Frustrating spins 1/2 on an 11-site fragment of the face-centred cubic lattice

All 11 sites have spin s = 1/2. H = Σ J Sᵢ·Sⱼ over 24 bonds:
J = 1 on 1–2, 2–3, 2–4, 3–6, 4–6, 5–6, 6–8, 6–9, 6–10, 7–8, 7–9, 7–11
J = x on 1–3, 1–4, 1–5, 2–6, 3–5, 4–5, 6–7, 8–10, 8–11, 9–10, 9–11, 10–11
As x rises from 0, bound the first point x* at which the ground state's total spin changes.

Bounds are rounded outwards (lower ones down, upper ones up), and the intercepts and slopes of the states' lines are rounded up. Percentages come from the printed bounds.

Write H = A + xB. For x ≤ 0, Lieb–Mattis applies to the sublattices {1,3,4,5,8,9,10,11} and {2,6,7}, of spins 8×1/2 = 4 and 3×1/2 = 3/2, so S = 5/2. Let E be the lowest energy with S = 5/2, and F that of the other 5 sectors. Certified diagonalization (<0.1 s) gives, at x = 0:
S | multiplets | energy ≥ | slope ⟨B⟩ ≤
1/2 | 132 | −3.752 | 0.371
3/2 | 165 | −4.116 | 1.657
5/2 | 110 | −4.395 | 2.610
7/2 | 44 | −2.559 | 2.594
9/2 | 10 | −0.590 | 2.284
11/2 | 1 | 2.999 | 3.001

Split B into solvable pieces, with S(…) summing spins:
  0.5 S(1,5)·S(3,4) ≥ −0.5×1×(1 + 1) = −1; likewise S(8,9)·S(10,11)
  0.25 S(1,3,5)² ≥ 0.25×(1/2)×(3/2) = 0.1875; likewise S(1,4,5)², S(8,10,11)² and S(9,10,11)²
  S₆·S(2,7) ≥ −(1/2)×(1 + 1) = −1
Pairs in several pieces get their full J: 2×0.5 = 1 on 1–3, 1–5, 3–5 (and pairs equivalent by symmetry). Subtract the squares' s(s+1) terms, 3×0.75 = 2.25. So B ≥ −2×1 + 4×0.1875 − 1 − 2.25 = −4.5. By Weyl, F ≥ −4.116 − 4.5x while E's state at x = 0 gives E ≤ −4.394 + 2.61x, so x* ≥ 0.278/7.11 ≥ 0.0390.

E and F are concave, so they lie above their chords and below their states' lines ⟨A⟩ + x⟨B⟩. The spin holds while one of E's lines is under F's chords, and has changed once one of F's lines is under E's chords. A coarse scan first finds the spin changed at x = 0.5, so start there.
x = 0.5: E ≥ −3.246 with line −4.095 + 1.702x, and F ≥ −4.347 (S = 1/2) with line −3.572 − 1.548x.
  −4.394 + 2.61x minus F's chord is −0.278 at 0 and 1.258 at 0.5, so x* ≥ 0.5×0.278/1.536 ≥ 0.090.
  −3.572 − 1.548x minus E's chord is 0.823 at 0 and −1.1 at 0.5, so x* ≤ 0.5×0.823/1.923 ≤ 0.22.
x = 0.15: E ≥ −4.012 with line −4.384 + 2.486x, and F ≥ −3.938 (S = 3/2) with line −4.062 + 0.833x.
  [0, 0.15] is safe: at worst, at 0.15, −4.011 < −3.938.
  −4.384 + 2.486x minus F's chord is −0.0731 at 0.15 and 1.206 at 0.5, so x* ≥ 0.15 + 0.35×0.0731/1.2791 ≥ 0.170.
  −4.062 + 0.833x minus E's chord is 0.07495 at 0.15 and −0.3995 at 0.5, so x* ≤ 0.15 + 0.35×0.07495/0.47445 ≤ 0.206.
x = 0.22: E ≥ −3.841 with line −4.368 + 2.404x, and F ≥ −3.954 (S = 1/2) with line −3.674 − 1.269x.
  −4.384 + 2.486x minus F's chord is −0.0731 at 0.15 and 0.11692 at 0.22, so x* ≥ 0.15 + 0.07×0.0731/0.19002 ≥ 0.176.
  −3.674 − 1.269x minus E's chord is 0.14765 at 0.15 and −0.11218 at 0.22, so x* ≤ 0.15 + 0.07×0.14765/0.25983 ≤ 0.190.
x = 0.18: E ≥ −3.9373 with line −4.3786 + 2.4526x, and F ≥ −3.9139 (S = 3/2) with line −4.0491 + 0.7515x.
  [0.15, 0.18] is safe: at worst, at 0.18, −3.937 < −3.914.
  −4.3786 + 2.4526x minus F's chord is −0.023232 at 0.18 and 0.114972 at 0.22, so x* ≥ 0.18 + 0.04×0.023232/0.138204 ≥ 0.1867.
  −3.674 − 1.269x minus E's chord is 0.03488 at 0.18 and −0.11218 at 0.22, so x* ≤ 0.18 + 0.04×0.03488/0.14706 ≤ 0.1895.
x = 0.191: E ≥ −3.9104 with line −4.3763 + 2.4398x, and F ≥ −3.9172 (S = 1/2) with line −3.6813 − 1.2348x.
  −4.3763 + 2.4398x minus F's chord is −0.023236 at 0.18 and 0.0069018 at 0.191, so x* ≥ 0.18 + 0.011×0.023236/0.0301378 ≥ 0.1884.
  −3.6813 − 1.2348x minus E's chord is 0.033736 at 0.18 and −0.0067468 at 0.191, so x* ≤ 0.18 + 0.011×0.033736/0.0404828 ≤ 0.1892.
x = 0.189: E ≥ −3.9152 with line −4.3767 + 2.4422x, and F ≥ −3.9147 (S = 1/2) with line −3.6817 − 1.2322x.
  [0.18, 0.189] is safe: at worst, at 0.189, −3.9151 < −3.9147.
  −4.3763 + 2.4398x minus F's chord is −0.0004778 at 0.189 and 0.0069018 at 0.191, so x* ≥ 0.189 + 0.002×0.0004778/0.0073796 ≥ 0.1891.

So 0.1891 ≤ x* ≤ 0.1892. The width is 0.053% of the lower end, and Weyl's bound reached 21% of that end. To first order in x, S = 1/2 would cross at (−3.752 + 4.395)/(2.61 − 0.371) ≈ 0.287. Classical spins start to cant near 0.157. Further diagonalization finds a ground state with S = 1/2 at x = 0.19, 0.5, 1, 1.5, 2, 3, 5 and 10.